3 bosons with linear attraction and Coulomb repulsion in 3D

In the 3D continuum (ħ = 1), 3 bosons have H = Σ pᵢ²/2 + Σ (1/rᵢⱼ + rᵢⱼ), with 3 pairs. Bound the lowest energy E at zero total momentum.

Final and intermediate bounds are rounded outwards (lower ones down, upper ones up), with their coefficients rounded in the safe direction. Gaps come from the printed numbers.

1. Hall and Post's identity. At zero total momentum Σ pᵢ² = Σ (pᵢ − pⱼ)²/3, so H is 2/3 of a sum over pairs of h = −∇² + 3/(2r) + 3r/2.

2. A Coulomb envelope. Positive powers of r are convex in 1/r, so they lie above their tangents, and −∇² − g/r ≥ −g²/(2ℓ + 2)² at angular momentum ℓ.
Touching at r = 1.4, h ≥ −∇² + 4.2 − 1.44/r ≥ 4.2 − 1.44²/4 = 3.6816.
So E ≥ 2·3.6816 ≥ 7.363.

3. Local energies. If φu > 0 and Q = r(h − ε)(φu)/φ ≥ 0, then h ≥ ε at that angular momentum, by Barta's inequality. The polynomial u is the series solution of Q = 0, cut off and rounded down.
ε = 3.9, φ = exp(−1.1r): Q = −ru″ − (2 − 2.2r)u′ + (3.7 − 5.11r + 1.5r²)u.
Then u = 1 + 1.8r gives Q ≥ 0.1 + 5.51r − 7.70r² + 2.7r³ ≥ 0, as 7.70² ≤ 4·5.51·2.7.
ε = 4.07, φ = exp(−1.5r): Q = −ru″ − (2 − 3r)u′ + (4.5 − 6.32r + 1.5r²)u.
Then u = 1 + 2.25r + 1.75r² gives Q ≥ 0.055r + 5.655r² − 7.685r³ + 2.625r⁴ ≥ 0, as 7.685² ≤ 4·5.655·2.625.
ε = 4.18, φ = exp(−2r): Q = −ru″ − (2 − 4r)u′ + (5.5 − 8.18r + 1.5r²)u.
Then u = 1 + 2.75r + 2.99r² + 1.61r³ gives Q ≥ 0.005r + 0.05r² + 7.841r³ − 8.685r⁴ + 2.415r⁵ ≥ 0, as 8.685² ≤ 4·7.841·2.415.
ε = 4.24, φ = exp(−2.3r): Q = −ru″ − (2 − 4.6r)u′ + (6.1 − 9.53r + 1.5r²)u.
Then u = 1 + 3.05r + 3.85r² + 2.61r³ + 0.991r⁴ gives Q ≥ 0.005r + 0.0185r² + 0.0035r³ + 5.181r⁴ − 5.530r⁵ + 1.486r⁶ ≥ 0, as 5.530² ≤ 4·5.181·1.486.
The first polynomial gives E ≥ 2·3.9 = 7.8, and the last E ≥ 2·4.24 = 8.48.

4. A trial state. With all 3 in exp(−r²/2), the relative motion has the oscillator energy 3, half of it kinetic, and Σ⟨1/rᵢⱼ⟩ = 3·√(2/π) ≤ 2.3937 and Σ⟨rᵢⱼ⟩ = 3·2√(2/π) ≤ 4.7874.

5. The upper bound. Stretching that state by t gives ⟨H⟩ ≤ 3/(2t²) + 2.3937/t + 4.7874t. At t = 1.05, E ≤ 8.668.

Result: 8.48 ≤ E ≤ 8.668. Relative to the trial state's kinetic energy, (3/2)/1.05² ≈ 1.36, the gaps are 96.0% (Coulomb envelope), 63.8% (first polynomial) and 13.8% (last polynomial). The pair's numerical solution, which guided each ε, would give 8.638 (uncertified).

Second case. 3 bosons have H = Σ pᵢ²/2 + Σ (2/rᵢⱼ + rᵢⱼ), with 3 pairs.

1. Hall and Post's identity. At zero total momentum Σ pᵢ² = Σ (pᵢ − pⱼ)²/3, so H is 2/3 of a sum over pairs of h = −∇² + 3/r + 3r/2.

2. A Coulomb envelope.
Touching at r = 1.67, h ≥ −∇² + 5.01 − 1.18335/r ≥ 5.01 − 1.18335²/4 ≥ 4.6599.
So E ≥ 2·4.6599 ≥ 9.319.

3. Local energies.
ε = 4.8, φ = exp(−r): Q = −ru″ − (2 − 2r)u′ + (5 − 5.8r + 1.5r²)u.
Then u = 1 + 2.5r gives Q ≥ 11.7r − 13r² + 3.75r³ ≥ 0, as 13² ≤ 4·11.7·3.75.
ε = 5.13, φ = exp(−1.8r): Q = −ru″ − (2 − 3.6r)u′ + (6.6 − 8.37r + 1.5r²)u.
Then u = 1 + 3.3r + 4.21r² + 2.66r³ gives Q ≥ 0.03r + 0.057r² + 15.99r³ − 15.95r⁴ + 3.99r⁵ ≥ 0, as 15.95² ≤ 4·15.99·3.99.
ε = 5.27, φ = exp(−2.6r): Q = −ru″ − (2 − 5.2r)u′ + (8.2 − 12.03r + 1.5r²)u.
Then u = 1 + 4.1r + 7.151r² + 7.098r³ + 4.452r⁴ + 1.814r⁵ + 0.4554r⁶ gives Q ≥ 0.004r + 0.0096r² + 0.01587r³ + 0.02556r⁴ + 0.00144r⁵ + 2.7983r⁶ − 2.7575r⁷ + 0.6831r⁸ ≥ 0, as 2.7575² ≤ 4·2.7983·0.6831.
The first polynomial gives E ≥ 2·4.8 = 9.6, and the last E ≥ 2·5.27 = 10.54.

4. A trial state. As in the last case.

5. The upper bound. Stretching that state by t gives ⟨H⟩ ≤ 3/(2t²) + 4.7874/t + 4.7874t. At t = 1.23, E ≤ 10.773.

Result: 10.54 ≤ E ≤ 10.773. Relative to the trial state's kinetic energy, (3/2)/1.23² ≈ 0.991, the gaps are 147% (Coulomb envelope), 118% (first polynomial) and 23.5% (last polynomial). The pair's numerical solution would give 10.632 (uncertified).

Third case. 3 bosons have H = Σ pᵢ²/2 + Σ (4/rᵢⱼ + rᵢⱼ), with 3 pairs.

1. Hall and Post's identity. At zero total momentum Σ pᵢ² = Σ (pᵢ − pⱼ)²/3, so H is 2/3 of a sum over pairs of h = −∇² + 6/r + 3r/2.

2. A Coulomb envelope.
Touching at r = 2.15, h ≥ −∇² + 6.45 − 0.93375/r ≥ 6.45 − 0.93375²/4 ≥ 6.23202.
So E ≥ 2·6.23202 ≥ 12.4640.

3. Local energies.
ε = 6.2, φ = exp(−r): Q = −ru″ − (2 − 2r)u′ + (8 − 7.2r + 1.5r²)u.
Then u = 1 + 4r gives Q ≥ 32.8r − 27.3r² + 6r³ ≥ 0, as 27.3² ≤ 4·32.8·6.
ε = 6.5, φ = exp(−1.1r): Q = −ru″ − (2 − 2.2r)u′ + (8.2 − 7.71r + 1.5r²)u.
Then u = 1 + 4.1r + 5.8r² gives Q ≥ 0.13r + 42.9r² − 38.6r³ + 8.7r⁴ ≥ 0, as 38.6² ≤ 4·42.9·8.7.
ε = 6.68, φ = exp(−1.8r): Q = −ru″ − (2 − 3.6r)u′ + (9.6 − 9.92r + 1.5r²)u.
Then u = 1 + 4.8r + 8.9r² + 8.6r³ + 4.7r⁴ gives Q ≥ 0.04r + 0.204r² + 0.352r³ + 40.8r⁴ − 33.8r⁵ + 7.05r⁶ ≥ 0, as 33.8² ≤ 4·40.8·7.05.
ε = 6.79, φ = exp(−2.3r): Q = −ru″ − (2 − 4.6r)u′ + (10.6 − 12.08r + 1.5r²)u.
Then u = 1 + 5.3r + 11.41r² + 13.61r³ + 10.11r⁴ + 4.863r⁵ + 1.468r⁶ gives Q ≥ 0.02r + 0.074r² + 0.0012r³ + 0.0062r⁴ + 0.027r⁵ + 12.497r⁶ − 10.439r⁷ + 2.202r⁸ ≥ 0, as 10.439² ≤ 4·12.497·2.202.
The first polynomial gives E ≥ 2·6.2 = 12.4, and the last E ≥ 2·6.79 = 13.58.

4. A trial state. As in the last case.

5. The upper bound. Stretching that state by t gives ⟨H⟩ ≤ 3/(2t²) + 9.5748/t + 4.7874t. At t = 1.55, E ≤ 14.2222.

Result: 13.58 ≤ E ≤ 14.2222. Relative to the trial state's kinetic energy, (3/2)/1.55² ≈ 0.624, the gaps are 282% (Coulomb envelope), 292% (first polynomial) and 103% (last polynomial). The pair's numerical solution would give 13.7690 (uncertified).